A two-dimensional donor in a magnetic field and a parabolic dot, with a flux line: moment bounds

In effective atomic units H = ½(p + A)² + 2r² − 1/r in the continuum plane, with A_φ = 1.5r + (1/3)/r and no spin. Enclose E, the lowest level that goes as e^(imφ) with m = −1 and vanishes at the origin.

Bounds are rounded outwards (lower ones down, upper ones up). Gaps and percentages come from the printed numbers.

The radial potential is (2/9)/r² − 1/r − 1 + 3.125r². Without the charge, the lowest radial function is g = r^(2/3) exp(−1.25r²), at 19/6. Write E = 19/6 − b. Then b > 0, and dropping the r² term gives b ≤ 1333/294.

The true radial function ψ is positive, so μⱼ = ∫rʲgψ dr are moments of a positive measure. Testing the equation against rʲg gives (b + 2.5j)μⱼ₊₁ = μⱼ + ½j(j + 4/3)μⱼ₋₁. From μ₀ = 1,
  μ₁ = 1/b
  μ₂ = (μ₁ + (7/6)μ₀)/(b + 2.5) = (6 + 7b)/[3b(5 + 2b)]
  μ₃ = (μ₂ + (10/3)μ₁)/(b + 5) = (56 + 27b)/[3b(5 + 2b)(5 + b)]
  μ₄ = (μ₃ + (13/2)μ₂)/(b + 7.5) = (502 + 587b + 91b²)/[3b(5 + 2b)(5 + b)(15 + 2b)]
  μ₅ = (μ₄ + (32/3)μ₃)/(b + 10) = (28386 + 18305b + 2001b²)/[9b(5 + 2b)(5 + b)(15 + 2b)(10 + b)]
  μ₆ = (μ₅ + (95/6)μ₄)/(b + 12.5) = (533672 + 641950b + 146217b² + 8645b³)/[9b(5 + 2b)(5 + b)(15 + 2b)(10 + b)(25 + 2b)]

So every Hankel determinant of the moments is positive. Each is cleared of positive factors here, and solved within the interval left so far.
  μ₀μ₂ − μ₁²: −15 + 7b² > 0, so b ≥ 1.4638.
  μ₁μ₃ − μ₂²: 660 + 285b − 167b² − 49b³ > 0, so b ≤ 2.1624.
  3×3, from μ₀ to μ₄: 110250 − 230625b − 366150b² − 25050b³ + 102160b⁴ + 35338b⁵ + 3136b⁶ > 0, so b ≥ 1.7153.
  3×3, from μ₁ to μ₅: 411714000 + 576960750b + 180410925b² − 101745150b³ − 89584660b⁴ − 25290982b⁵ − 3101158b⁶ − 138768b⁷ > 0, so b ≤ 1.7738.

To illustrate, take b a little off the final result. At b = 1.73, μ₁ to μ₆ are 0.578035, 0.412459, 0.347584, 0.328122, 0.344048 and 0.389270, and the matrix from μ₀ has pivots 1.00, 0.0783, 0.00586 and −0.032. At b = 1.77, μ₁ to μ₇ are 0.564972, 0.405536, 0.338076, 0.320826, 0.333642, 0.379355 and 0.460315, and the matrix from μ₁ has pivots 0.565, 0.0470, 0.00133 and −0.13. So both are excluded.

Exact root isolation continues this, with abs(b) taken at the last upper bound:
last moment | degree in b | b ≥ | b ≤ | gap/abs(b) | seconds
μ₂ | 2 | 1.4 | 4.6 | 1.8 | <0.001
μ₃ | 3 | 1.46 | 2.17 | 0.41 | 0.002
μ₄ | 6 | 1.71 | 2.17 | 0.26 | 0.003
μ₅ | 7 | 1.715 | 1.774 | 0.034 | 0.003
μ₆ | 12 | 1.746 | 1.774 | 0.016 | 0.006
μ₇ | 14 | 1.7463 | 1.7515 | 0.0030 | 0.006
μ₈ | 20 | 1.7493 | 1.7515 | 0.0013 | 0.01
μ₉ | 22 | 1.74935 | 1.74979 | 2.5e-4 | 0.01
μ₁₀ | 30 | 1.74962 | 1.74979 | 9.7e-5 | 0.03
μ₁₁ | 33 | 1.749623 | 1.749659 | 2.1e-5 | 0.04
μ₁₂ | 42 | 1.749646 | 1.749659 | 7.4e-6 | 0.09
μ₁₃ | 45 | 1.7496463 | 1.7496492 | 1.7e-6 | 0.1
μ₁₄ | 56 | 1.74964818 | 1.74964915 | 5.5e-7 | 0.3
So 1.41701751 ≤ E ≤ 1.41701849. First-order theory gives b ≈ √2.5·Γ(7/6)/Γ(5/3) ≈ 1.625, which understates the binding by 7.1%.